He₄⁷⁺ as two crossed pairs: a lower bound from the local energy of a combination of Slater functions

An electron moves around these fixed nuclei, with positions (x, y, z) in bohr:
  1: charge 2 at (0.9, 0, 1.08)
  2: charge 2 at (0, 0.9, −1.08)
  3: charge 2 at (0, −0.9, −1.08)
  4: charge 2 at (−0.9, 0, 1.08)
E is the ground-state energy. In atomic units, without the constant repulsion between the nuclei, H = −∇²/2 + V, where V is the sum over the nuclei of −(charge)/(distance from the nucleus). Write Δ for ∇².
A variational calculation with many Gaussians gives E ≈ −5.169 (computed). The task is to prove a lower bound without a basis set.

Terms that are alike share a coefficient, and are written as sums:
  Σ is over all the nuclei
  Σ_K is over the pairs (1, 4) and (2, 3), 1.8 apart
  Σ_L is over the pairs (1, 2), (1, 3), (2, 4) and (3, 4), 2.5 apart
  Σ_T is over the triples (1, 2, 3), (2, 1, 4), (3, 1, 4) and (4, 2, 3)
Inside a sum, a, b and d are the electron's distances from the first, second and third nucleus. So |∇a| = 1 and Δa = 2/a, and c = ∇a·∇b is the cosine of the angle between the directions to the two nuclei. Also r² = x² + y² + z².

For a positive function P, which may have cusps but no kink across a surface, the local energy of φ = P is
  W = Hφ/φ = V − ΔP/(2P).
For any state ψ, integration by parts gives ⟨ψ|H − W|ψ⟩ = ∫|∇ψ − ψ∇φ/φ|²/2 ≥ 0, so E ≥ inf W (Barta's inequality). If P is a linear combination of fixed functions, W ≥ a given bound is one linear constraint on the coefficients for each point, so the best bound comes from linear programs, and needs no integrals. Only a few constraints are active. Adding a multiple of f to P changes W at the rate ((V − W)f − Δf/2)/P. The sum of these rates, weighted by the active constraints' Lagrange multipliers, is the rate at which the best bound starts to change, so it gives the coefficient's sign. The exception is an f that outgrows P far away, as a negative coefficient would then make P negative. Limits are for ε → 0⁺. Where W diverges, the constraint is that its leading coefficient is not negative, and the rates are those of that coefficient. The rates use the printed coefficients. Multipliers and optimized values are only computed. The multipliers add up to 1, apart from those where W diverges, and negligible ones are left out. “Proved” means that P > 0 and W ≥ the bound were verified for all configurations by interval arithmetic on boxes, with 1/r as a coordinate far away, and with each pole bounded through its coefficient. Proved bounds are rounded down, and the gaps and their percentages come from the bounds and E as printed.

Far away, W tends to −k²/2 if P falls off as exp(−kr), so the bound can only approach E if k ≤ √(−2E) ≈ 3.22. Start with equal orbitals on all the nuclei, P = Σ(exp(−2.8a)). At a nucleus, W has a pole with coefficient 2.8/P minus the charge. For one nucleus of each kind:
  nucleus 1: P ≈ 1.008, coefficient 0.778
No pole is negative, and E ≥ −7.7 is proved, which leaves a gap of 2.5 to the computed E. W is lowest at (0, 0, 0), 1.4 from nuclei 1, 2, 3 and 4, which is constraint (1).

Each new term comes from a scan of simple ones, with exponents and constants sized from the variational calculation. Every candidate in turn is added, with all the coefficients roughly optimized, and is set aside if that fails or makes them very large. One of the rest is picked by how close its bound comes to the computed E, with a penalty for a long formula. The other candidates shown are sampled afterwards, favouring those that gain, but leaving out any that beat it or nearly tie. Pairs of the candidates shown are tried too, though some may be skipped. A pair is kept only if it looks clearly better than those tried that include the term picked and have no tiny coefficient. The search also tries dropping a term that it added earlier. These tries are reported only when they are adopted.

Round 1. About 45 candidates are tried for a term βf, including these:
  f = Σ_T(exp(−0.94a − 0.94b − 0.94d)).
  f = Σ_K((a + b) exp(−1.4a − 1.4b)), Δf = Σ_K((2/a − 2.8(a + b)/a + 2/b − 2.8(a + b)/b − 5.6(1 + c) + 3.92(1 + c)(a + b)) exp(−1.4a − 1.4b)). It outgrows P far away, so β ≥ 0.
  f = r² exp(−2.8√(0.5 + r²)), Δf = (6 + 7.84r⁴/(0.5 + r²) + 2.8r⁴/((0.5 + r²)√(0.5 + r²)) − 19.6r²/√(0.5 + r²)) exp(−2.8√(0.5 + r²)). It outgrows P far away, so β ≥ 0.
  f = r² exp(−2.8√(2 + r²)), Δf = (6 + 7.84r⁴/(2 + r²) + 2.8r⁴/((2 + r²)√(2 + r²)) − 19.6r²/√(2 + r²)) exp(−2.8√(2 + r²)). It outgrows P far away, so β ≥ 0.
With all the coefficients optimized again:
  f | rate at (1) | best β | bound
  Σ_T(exp(−0.94a − 0.94b − 0.94d)) | 3.4 | 8.6 | −5.68
  Σ_K((a + b) exp(−1.4a − 1.4b)) | 3.2 | 3.8 | −5.74
  r² exp(−2.8√(0.5 + r²)) | −5.3 | no gain (meaning under about 1% of what is left to gain)
  r² exp(−2.8√(2 + r²)) | −0.73 | no gain
Keep Σ_T(exp(−0.94a − 0.94b − 0.94d)), so that P = Σ(exp(−2.8a)) + β Σ_T(exp(−0.94a − 0.94b − 0.94d)).
With β = 9, E ≥ −5.69 is proved, which leaves a gap of 0.52.
At the optimum, the active constraint is:
  (1) (0.5, 0, 1.6), 0.66 from nucleus 1: multiplier 1

Round 2. About 45 candidates are tried for a term γf, including these:
  f = Σ_K(exp(−2.8a − 1.4b) + exp(−1.4a − 2.8b)), Δf = Σ_K((−5.6/a − 2.8/b + 1.96(5 + 4c)) exp(−2.8a − 1.4b) + (−2.8/a − 5.6/b + 1.96(5 + 4c)) exp(−1.4a − 2.8b)).
  f = Σ_K((a + b) exp(−1.4a − 1.4b)). It outgrows P far away, so γ ≥ 0.
  f = Σ_K((a² − b²) exp(−4a) + (b² − a²) exp(−4b)), Δf = Σ_K((−24a + 8b²/a + 16a² − 16b² + 16bc) exp(−4a) + (8a²/b − 24b − 16a² + 16ac + 16b²) exp(−4b)).
  f = Σ(a exp(−4a)), Δf = Σ((2/a − 16 + 16a) exp(−4a)).
  f = Σ_K(ab exp(−1.4a − 1.4b)), Δf = Σ_K((2a/b + 2b/a − 2.8a(2 + c) − 2.8b(2 + c) + 2c + 3.92ab(1 + c)) exp(−1.4a − 1.4b)). It outgrows P far away, so γ ≥ 0.
  f = Σ_L((a − b)² exp(−1.4a − 1.4b)), Δf = Σ_L((4(a − b)/a − 2.8(a − b)²/a − 4(a − b)/b − 2.8(a − b)²/b + 4(1 − c) + 3.92(1 + c)(a − b)²) exp(−1.4a − 1.4b)).
  f = Σ(a² exp(−4a)), Δf = Σ((6 − 24a + 16a²) exp(−4a)).
With all the coefficients optimized again:
  f | rate at (1) | best γ | bound
  Σ_K(exp(−2.8a − 1.4b) + exp(−1.4a − 2.8b)) | 0.076 | 0.53 | −5.67
  Σ_K((a + b) exp(−1.4a − 1.4b)) | 0.42 | 0.69 | −5.48
  Σ_K((a² − b²) exp(−4a) + (b² − a²) exp(−4b)) | 2.5 | 0.033 | −5.61
  Σ(a exp(−4a)) | 0.20 | 0.26 | −5.65
  Σ_K(ab exp(−1.4a − 1.4b)) | 0.16 | 0.40 | −5.65
  Σ_L((a − b)² exp(−1.4a − 1.4b)) | 0.0065 | no gain
  Σ(a² exp(−4a)) | 0.25 | 1.1 | −5.57
Keep Σ_K((a + b) exp(−1.4a − 1.4b)), so that P = Σ(exp(−2.8a)) + β Σ_T(exp(−0.94a − 0.94b − 0.94d)) + γ Σ_K((a + b) exp(−1.4a − 1.4b)).
With γ = 0.7 and β = 5, E ≥ −5.48 is proved, which leaves a gap of 0.31.
At the optimum, the active constraints are:
  (1) (1.28, 0, 0.55), 0.65 from nucleus 1: multiplier 0.84
  (2) (0.43, 0, 1.21), 0.49 from nucleus 1: multiplier 0.16

Round 3. So far k = 2.8. Try other values in P = Σ(exp(−ka)) + β Σ_T(exp(−ka/3 − kb/3 − kd/3)) + γ Σ_K((a + b) exp(−0.5ka − 0.5kb)), with k/3 rounded up to two digits, optimizing the coefficients for each:
  k = 2.3: −5.64
  k = 2.5: −5.57
  k = 2.7: −5.51
  k = 2.8: −5.48
  k = 3: −5.71
  k = 3.2: −6.00
So k stays at 2.8.

Round 4. About 45 candidates are tried for a term δf, including these:
  f = Σ(exp(−2.8a)/(2 + a)), Δf = Σ((−5.6/(a(2 + a)) + 7.84/(2 + a) − 2/(a(2 + a)²) + 5.6/(2 + a)² + 2/(2 + a)³) exp(−2.8a)).
  f = Σ(a exp(−2.8a)), Δf = Σ((2/a − 11.2 + 7.84a) exp(−2.8a)).
  f = Σ_K(exp(−1.4a − 1.4b)), Δf = Σ_K((−2.8/a − 2.8/b + 3.92(1 + c)) exp(−1.4a − 1.4b)).
  f = Σ_L((a² − b²) exp(−4a) + (b² − a²) exp(−4b)), Δf = Σ_L((−24a + 8b²/a + 16a² − 16b² + 16bc) exp(−4a) + (8a²/b − 24b − 16a² + 16ac + 16b²) exp(−4b)).
With all the coefficients optimized again:
  f | rates at (1), (2) | weighted sum | best δ | bound
  Σ(exp(−2.8a)/(2 + a)) | −0.10, −0.12 | −0.10 | −0.91 | −5.38
  Σ(a exp(−2.8a)) | 0.58, 0.21 | 0.52 | 0.47 | −5.42
  Σ_K(exp(−1.4a − 1.4b)) | −0.061, 0.26 | −0.0096 | no gain
  Σ_L((a² − b²) exp(−4a) + (b² − a²) exp(−4b)) | 8.7, 6.0 | 8.3 | 0.018 | −5.36
Some of their pairs, including the one that looked best, as δf + ηg:
  f | g | best δ, η | bound
  Σ(a exp(−2.8a)) | Σ_L((a² − b²) exp(−4a) + (b² − a²) exp(−4b)) | 0.088, 0.015 | −5.35
  Σ(exp(−2.8a)/(2 + a)) | Σ(a exp(−2.8a)) | −1.1, −0.082 | −5.37
  Σ(a exp(−2.8a)) | Σ_K(exp(−1.4a − 1.4b)) | 0.50, 0.81 | −5.30
  Σ(exp(−2.8a)/(2 + a)) | Σ_K(exp(−1.4a − 1.4b)) | −0.92, 0.20 | −5.33
Keep Σ(a exp(−2.8a)) and Σ_K(exp(−1.4a − 1.4b)), so that P = Σ(exp(−2.8a)) + β Σ_T(exp(−0.94a − 0.94b − 0.94d)) + γ Σ_K((a + b) exp(−1.4a − 1.4b)) + δ Σ(a exp(−2.8a)) + η Σ_K(exp(−1.4a − 1.4b)).
With η = 0.8, δ = 0.5, γ = 0.04 and β = 4.4, E ≥ −5.3 is proved, which leaves a gap of 0.13.
At the optimum, the active constraints are:
  (1) (0.89, 0.05, 0.57), 0.51 from nucleus 1: multiplier 0.81
  (2) (0, 0, −1.6), 1.0 from nuclei 2 and 3: multiplier 0.19
  (3) (0.9 + ε, 0, 1.08), on nucleus 1: the coefficient of 1/ε in W, multiplier 0.29

Round 5. The term Σ_K((a + b) exp(−1.4a − 1.4b)) now adds little, as the others alone can reach −5.299.
Drop it, so that P = Σ(exp(−2.8a)) + β Σ_T(exp(−0.94a − 0.94b − 0.94d)) + δ Σ(a exp(−2.8a)) + η Σ_K(exp(−1.4a − 1.4b)).
With η = 0.87, δ = 0.5 and β = 4.4, E ≥ −5.301 is proved, which leaves a gap of 0.13.
At the optimum, the active constraints are:
  (1) (0.17, 0.9, −0.57), 0.54 from nucleus 2: multiplier 0.8
  (2) (0, 0.2, 1.6), 1.1 from nuclei 1 and 4: multiplier 0.2
  (3) (ε, 0.9, −1.08), on nucleus 2: the coefficient of 1/ε in W, multiplier 0.3

Round 6. About 45 candidates are tried for a term γf, including these:
  f = z² exp(−4√(0.5 + r²)), Δf = (2 + 16r²z²/(0.5 + r²) + 4r²z²/((0.5 + r²)√(0.5 + r²)) − 28z²/√(0.5 + r²)) exp(−4√(0.5 + r²)).
  f = Σ_L(exp(−0.56a − 2.24b) + exp(−2.24a − 0.56b)), Δf = Σ_L((−1.12/a − 4.48/b + 0.3136(17 + 8c)) exp(−0.56a − 2.24b) + (−4.48/a − 1.12/b + 0.3136(17 + 8c)) exp(−2.24a − 0.56b)).
  f = Σ(a³ exp(−2.8a)), Δf = Σ((12a − 22.4a² + 7.84a³) exp(−2.8a)). It outgrows P far away, so γ ≥ 0.
  f = Σ_K(ab exp(−2a − 2b)), Δf = Σ_K((2a/b + 2b/a − 8a − 8b + 2c + 8ab − 4ac − 4bc + 8abc) exp(−2a − 2b)).
  f = Σ_L(exp(−2.8b)/(2 + a) + exp(−2.8a)/(2 + b)), Δf = Σ_L((−5.6/(a(2 + b)) + 7.84/(2 + b) − 2/(b(2 + b)²) + 5.6c/(2 + b)² + 2/(2 + b)³) exp(−2.8a) + (−5.6/(b(2 + a)) + 7.84/(2 + a) − 2/(a(2 + a)²) + 5.6c/(2 + a)² + 2/(2 + a)³) exp(−2.8b)).
  f = Σ_L((a − b) exp(−2.8a) + (b − a) exp(−2.8b)), Δf = Σ_L((2/a − 2/b − 11.2 + 5.6b/a + 7.84a − 7.84b + 5.6c) exp(−2.8a) + (−2/a + 2/b − 11.2 + 5.6a/b − 7.84a + 7.84b + 5.6c) exp(−2.8b)).
  f = Σ(a² exp(−2.8a)), Δf = Σ((6 − 16.8a + 7.84a²) exp(−2.8a)). It outgrows P far away, so γ ≥ 0.
With all the coefficients optimized again:
  f | rates at (1), (2), (3) | weighted sum | best γ | bound
  z² exp(−4√(0.5 + r²)) | −0.0011, 0.000047, −0.0034 | −0.0019 | no gain
  Σ_L(exp(−0.56a − 2.24b) + exp(−2.24a − 0.56b)) | 0.34, −0.23, 0.064 | 0.25 | 0.66 | −5.265
  Σ(a³ exp(−2.8a)) | −0.54, 0.54, −0.10 | −0.35 | no gain
  Σ_K(ab exp(−2a − 2b)) | −0.0012, 0.13, −0.039 | 0.013 | 0.52 | −5.295
  Σ_L(exp(−2.8b)/(2 + a) + exp(−2.8a)/(2 + b)) | 0.050, −0.20, 0.27 | 0.081 | 1.4 | −5.277
  Σ_L((a − b) exp(−2.8a) + (b − a) exp(−2.8b)) | 3.1, 2.0, −4.6 | 1.5 | 0.044 | −5.272
  Σ(a² exp(−2.8a)) | −0.16, 0.53, −0.050 | −0.037 | no gain
Keep Σ_L(exp(−0.56a − 2.24b) + exp(−2.24a − 0.56b)), so that P = Σ(exp(−2.8a)) + β Σ_T(exp(−0.94a − 0.94b − 0.94d)) + δ Σ(a exp(−2.8a)) + η Σ_K(exp(−1.4a − 1.4b)) + γ Σ_L(exp(−0.56a − 2.24b) + exp(−2.24a − 0.56b)).
With γ = 0.6, η = 2, δ = 0.47 and β = 4.9, E ≥ −5.267 is proved, which leaves a gap of 0.098.

Round 7. About 40 candidates are tried for a term ζf, including these:
  f = Σ_L((a² − b²) exp(−4a) + (b² − a²) exp(−4b)).
  f = Σ_L(exp(−2.8a − 1.4b) + exp(−1.4a − 2.8b)), Δf = Σ_L((−5.6/a − 2.8/b + 1.96(5 + 4c)) exp(−2.8a − 1.4b) + (−2.8/a − 5.6/b + 1.96(5 + 4c)) exp(−1.4a − 2.8b)).
  f = Σ_L((a + b)² exp(−1.4a − 1.4b)), Δf = Σ_L((4(a + b)/a − 2.8(a + b)²/a + 4(a + b)/b − 2.8(a + b)²/b + 4(1 + c) − 11.2(1 + c)(a + b) + 3.92(1 + c)(a + b)²) exp(−1.4a − 1.4b)). It outgrows P far away, so ζ ≥ 0.
  f = Σ_K((a − b) exp(−2.8a) + (b − a) exp(−2.8b)), Δf = Σ_K((2/a − 2/b − 11.2 + 5.6b/a + 7.84a − 7.84b + 5.6c) exp(−2.8a) + (−2/a + 2/b − 11.2 + 5.6a/b − 7.84a + 7.84b + 5.6c) exp(−2.8b)).
  f = z² exp(−2.8√(2 + r²))/(2 + r²), Δf = (2/(2 + r²) − 19.6z²/((2 + r²)√(2 + r²)) − 14z²/(2 + r²)² + 7.84r²z²/(2 + r²)² + 14r²z²/((2 + r²)²√(2 + r²)) + 8r²z²/(2 + r²)³) exp(−2.8√(2 + r²)).
  f = Σ_K((a + b) exp(−1.4a − 1.4b)).
  f = Σ_K(ab exp(−1.4a − 1.4b)). It outgrows P far away, so ζ ≥ 0.
With all the coefficients optimized again:
  f | best ζ | bound
  Σ_L((a² − b²) exp(−4a) + (b² − a²) exp(−4b)) | −0.017 | −5.244
  Σ_L(exp(−2.8a − 1.4b) + exp(−1.4a − 2.8b)) | −2.6 | −5.235
  Σ_L((a + b)² exp(−1.4a − 1.4b)) | 0.097 | −5.247
  Σ_K((a − b) exp(−2.8a) + (b − a) exp(−2.8b)) | no gain
  z² exp(−2.8√(2 + r²))/(2 + r²) | 3.5 | −5.257
  Σ_K((a + b) exp(−1.4a − 1.4b)) | 0.31 | −5.242
  Σ_K(ab exp(−1.4a − 1.4b)) | 0.33 | −5.248
Keep Σ_L(exp(−2.8a − 1.4b) + exp(−1.4a − 2.8b)), so that P = Σ(exp(−2.8a)) + β Σ_T(exp(−0.94a − 0.94b − 0.94d)) + δ Σ(a exp(−2.8a)) + η Σ_K(exp(−1.4a − 1.4b)) + γ Σ_L(exp(−0.56a − 2.24b) + exp(−2.24a − 0.56b)) + ζ Σ_L(exp(−2.8a − 1.4b) + exp(−1.4a − 2.8b)).
With ζ = −2.6, γ = 1.5, η = 2.5, δ = 0.38 and β = 5.48, E ≥ −5.238 is proved, which leaves a gap of 0.069.
At the optimum, the active constraints are:
  (1) (0.6, 0.7, 1.4), 0.83 from nucleus 1: multiplier 0.47
  (2) (0.53, 0.76, −0.46), 0.83 from nucleus 2: multiplier 0.41
  (3) (0.7, 0, 1.6), 0.56 from nucleus 1: multiplier 0.12
  (4) (ε, 0.9, −1.08), on nucleus 2: the coefficient of 1/ε in W, multiplier 0.38

Round 8. About 35 candidates are tried for a term κf, including these:
  f = Σ_L(b² exp(−2.8a) + a² exp(−2.8b)), Δf = Σ_L((6 − 5.6b²/a + 7.84b² − 11.2bc) exp(−2.8a) + (6 − 5.6a²/b + 7.84a² − 11.2ac) exp(−2.8b)). It outgrows P far away, so κ ≥ 0.
  f = Σ_K(exp(−2.8b)/(1 + a) + exp(−2.8a)/(1 + b)), Δf = Σ_K((−5.6/(a(1 + b)) + 7.84/(1 + b) − 2/(b(1 + b)²) + 5.6c/(1 + b)² + 2/(1 + b)³) exp(−2.8a) + (−5.6/(b(1 + a)) + 7.84/(1 + a) − 2/(a(1 + a)²) + 5.6c/(1 + a)² + 2/(1 + a)³) exp(−2.8b)).
  f = Σ_K(exp(−1.4a − 1.4b)/(a + b)), Δf = Σ_K((−2.8/(a(a + b)) − 2.8/(b(a + b)) + 3.92(1 + c)/(a + b) − 2/(a(a + b)²) − 2/(b(a + b)²) + 5.6(1 + c)/(a + b)² + 4(1 + c)/(a + b)³) exp(−1.4a − 1.4b)).
  f = Σ_L((a − b)² exp(−1.4a − 1.4b)).
With all the coefficients optimized again:
  f | rates at (1), (2), (3), (4) | weighted sum | best κ | bound
  Σ_L(b² exp(−2.8a) + a² exp(−2.8b)) | 0.29, −4.3, 6.6, 4.8 | 0.99 | 0.025 | −5.227
  Σ_K(exp(−2.8b)/(1 + a) + exp(−2.8a)/(1 + b)) | −0.0555, −0.0888, 0.0172, 0.134 | −0.0095 | −0.31 | −5.233
  Σ_K(exp(−1.4a − 1.4b)/(a + b)) | −0.0092, −0.025, 0.0019, −0.0011 | −0.015 | −1.1 | −5.225
  Σ_L((a − b)² exp(−1.4a − 1.4b)) | −0.0085, −0.055, −0.054, 0.033 | −0.020 | −0.21 | −5.234
Keep Σ_K(exp(−1.4a − 1.4b)/(a + b)), so that P = Σ(exp(−2.8a)) + β Σ_T(exp(−0.94a − 0.94b − 0.94d)) + δ Σ(a exp(−2.8a)) + η Σ_K(exp(−1.4a − 1.4b)) + γ Σ_L(exp(−0.56a − 2.24b) + exp(−2.24a − 0.56b)) + ζ Σ_L(exp(−2.8a − 1.4b) + exp(−1.4a − 2.8b)) + κ Σ_K(exp(−1.4a − 1.4b)/(a + b)).
With κ = −1, ζ = −2, γ = 1.3, η = 2.8, δ = 0.38 and β = 5.28, E ≥ −5.227 is proved, which leaves a gap of 0.058.

In all, P = Σ(exp(−2.8a)) + 5.28 Σ_T(exp(−0.94a − 0.94b − 0.94d)) + 0.38 Σ(a exp(−2.8a)) + 2.8 Σ_K(exp(−1.4a − 1.4b)) + 1.3 Σ_L(exp(−0.56a − 2.24b) + exp(−2.24a − 0.56b)) − 2 Σ_L(exp(−2.8a − 1.4b) + exp(−1.4a − 2.8b)) − Σ_K(exp(−1.4a − 1.4b)/(a + b))
gives E ≥ −5.227. The gap is 1.1% of the binding energy, −E.